Frustrating spins 1/2 on a centred tetrahedron

All 5 sites have spin s = 1/2. H = Σ J Sᵢ·Sⱼ over 10 bonds:
J = 2 on 1–5, 3–5
J = 1 on 1–2, 1–4, 2–3, 3–4
J = x on 1–3, 2–4, 2–5, 4–5
As x rises from 0, bound the first point x* at which the ground state's total spin changes.

Bounds are rounded outwards (lower ones down, upper ones up), and the intercepts and slopes of the states' lines are rounded up.

Write H = A + xB. For x ≤ 0, Lieb–Mattis applies to the sublattices {1,3} and {2,4,5}, of spins 2×1/2 = 1 and 3×1/2 = 3/2, so S = 1/2. Let E be the lowest energy with S = 1/2, and F that of the other 2 sectors. Certified diagonalization (<0.1 s) gives, at x = 0:
S | multiplets | energy ≥ | slope ⟨B⟩ ≤
1/2 | 5 | −3.415 | 0.958
3/2 | 4 | −1.619 | 0.810
5/2 | 1 | 1.999 | 1.001

Split B into solvable pieces, with S(…) summing spins:
  0.5 S(2,4,5)² ≥ 0.5×(1/2)×(3/2) = 0.375
  S₁·S₃ ≥ −(1/2)×(1/2 + 1) = −0.75
Subtract the squares' s(s+1) terms, 1.5×0.75 = 1.125. So B ≥ 0.375 − 0.75 − 1.125 = −1.5. By Weyl, F ≥ −1.619 − 1.5x while E's state at x = 0 gives E ≤ −3.414 + 0.958x, so x* ≥ 1.795/2.458 ≥ 0.730.

E and F are concave, so they lie above their chords and below their states' lines ⟨A⟩ + x⟨B⟩. The spin holds while one of E's lines is under F's chords, and has changed once one of F's lines is under E's chords.
x = 2: E ≥ −3.001 with line 0.001 − 1.499x, and F ≥ −1.001 (S = 3/2) with line −0.499 − 0.249x.
  [0, 2] is safe: at worst, where two of E's lines meet at 3.415/2.457, −2.082 < −1.190.

So S = 1/2 for every x up to 2, and x* is larger, if it exists. Classical spins start to cant near 0.667. Further diagonalization finds a ground state with S = 1/2 at x = 3, 5 and 10.